Entropy of a five-state model with exclusions on the square lattice

Each site of the infinite square lattice is in one of the states a, b, c, d, e. Nearest neighbours must form one of the pairs aa, ab, ac, ad, be, ce, ee, in either order. All allowed configurations have weight 1. Bound κ = lim Z^(1/N), where Z sums these weights on a rectangle of N sites with free boundaries. The entropy per site is ln κ.

Bounds are rounded outwards (lower ones down, upper ones up), and the gaps between them come from the printed numbers.

Let λₙ and μₙ be the growth factors of Z per row on an open strip and on a cylinder, with rows of n sites. Building Z column by column instead uses a matrix S that is symmetric, because the weights are mirror symmetric. Rayleigh's principle for S, with half of a strip as trial vector, gives κ^(n−m) ≥ λₙ/λₘ for odd m < n, and tr Sⁿ gives κⁿ ≤ μₙ for even n (Calkin–Wilf).

Each growth factor is the top eigenvalue of a transfer matrix T. Rows equivalent under spatial symmetry or exchanging b with c form one class, as do those joined by a slash, which continue alike. Entry (i, j) sums the weights of all rows of class j that can follow one of class i. Rows that are forbidden, or that nothing can follow, are left out.

Strip of 1, on a, b, d, e: T = [1 2 1 0; 1 0 0 1; 1 0 0 0; 0 2 0 1] has the characteristic factor x⁴ − 2x³ − 4x² + 5x + 2, so λ₁ ≈ 2.6935.
Strip of 2, on aa, ab, ad, be, ee: T = [1 4 2 0 0; 1 2 1 2 0; 1 2 1 0 0; 0 2 0 2 1; 0 0 0 4 1] maps (44, 36, 26, 28, 25) to (240, 198, 142, 153, 137), so 240/44 ≤ λ₂ ≤ 198/36. Numerically, λ₂ ≈ 5.4784. Closing it changes nothing, so μ₂ = λ₂.
Strip of 3, on aaa, aab, aad, aba, abe, ada, bab/bac, bad, beb/bec, bee, dad, ebe, eee: T = [1 4 2 2 0 1 4 4 0 0 1 0 0; 1 2 1 2 2 1 0 0 0 0 0 0 0; 1 2 1 2 0 1 0 0 0 0 0 0 0; 1 4 2 0 0 0 4 4 4 0 1 0 0; 0 2 0 0 0 0 4 2 4 2 0 0 0; 1 4 2 0 0 0 4 4 0 0 1 0 0; 1 0 0 2 4 1 0 0 0 0 0 2 0; 1 0 0 2 2 1 0 0 0 0 0 0 0; 0 0 0 2 4 0 0 0 0 0 0 2 1; 0 0 0 0 2 0 0 0 0 2 0 2 1; 1 0 0 2 0 1 0 0 0 0 0 0 0; 0 0 0 0 0 0 4 0 4 4 0 0 1; 0 0 0 0 0 0 0 0 4 4 0 2 1] maps (44, 25, 20, 42, 28, 34, 28, 19, 23, 13, 14, 24, 18) to (504, 288, 232, 478, 318, 386, 322, 218, 262, 148, 162, 274, 210), so 386/34 ≤ λ₃ ≤ 210/18. Numerically, λ₃ ≈ 11.438.
Cylinder of 3, on aaa, aab/aad, bee, eee: T = [1 9 0 0; 1 6 0 0; 0 0 4 1; 0 0 6 1] has the characteristic factor x² − 7x − 3, so μ₃ = (7 + √61)/2 ≈ 7.4051.
Cylinder of 4, on aaaa, aaab, aaad, abab/abac, abad, abeb/abec, adad, bebe/bece, beee, eeee: T = [1 8 4 8 8 0 2 0 0 0; 1 6 3 4 4 4 1 0 0 0; 1 6 3 4 4 0 1 0 0 0; 1 4 2 4 4 8 1 4 0 0; 1 4 2 4 4 4 1 0 0 0; 0 2 0 4 2 8 0 4 2 0; 1 4 2 4 4 0 1 0 0 0; 0 0 0 4 0 8 0 4 4 1; 0 0 0 0 0 4 0 4 6 1; 0 0 0 0 0 0 0 8 8 1] maps (9, 7, 6, 8, 6, 6, 5, 5, 3, 3) to (211, 154, 130, 178, 134, 132, 110, 115, 65, 67), so 130/6 ≤ μ₄ ≤ 211/9. Numerically, μ₄ ≈ 22.210.

Each eigenvalue lies between a Rayleigh quotient and the largest ratio (Tv)ᵢ/vᵢ of a positive vector (Collatz–Wielandt), and what follows uses those enclosures unrounded, or the exact values. The table takes the best m, and gives the least gap so far in ln κ over the entropy, Δ ≈ 0.76 per site. The time at n = 5 includes finding μ₅.
n | m | κ ≥ | κ ≤ | gap/Δ | time
2 | 1 | 2.0339 | 2.3407 | 18% | <0.01 s
3 | 1 | 2.0607 | – | 17% | <0.01 s
4 | 3 | 2.1088 | 2.1709 | 3.8% | 0.01 s
5 | 3 | 2.1139 | – | 3.5% | 0.05 s
6 | 5 | 2.1246 | 2.1476 | 1.4% | 0.4 s
7 | 5 | 2.1263 | – | 1.3% | 0.6 s
8 | 7 | 2.1303 | 2.1417 | 0.70% | 16 s

Parity matters here: μ₃^(1/3) = 1.949 is below κ. The trial vector may also weight the states a, b, c, d, e along each side of the strip: (3, 4, 4, 3, 2) lifts √(λ₃/λ₁) from 2.0607 to 2.0912, and (1, 50, 30, 50, 1) lifts λ₄/λ₃ from 2.1088 to 2.1326.

Altogether 2.1326 ≤ κ ≤ 2.1417, so 0.7573 ≤ ln κ ≤ 0.7616. With activities exp(∓0.2) for state a, μ₈ gives κ ≤ 2.0026 and κ ≤ 2.3810. By convexity, with κ ≥ 2.1326, its share ρ of the sites obeys 0.31 ≤ ρ ≤ 0.56.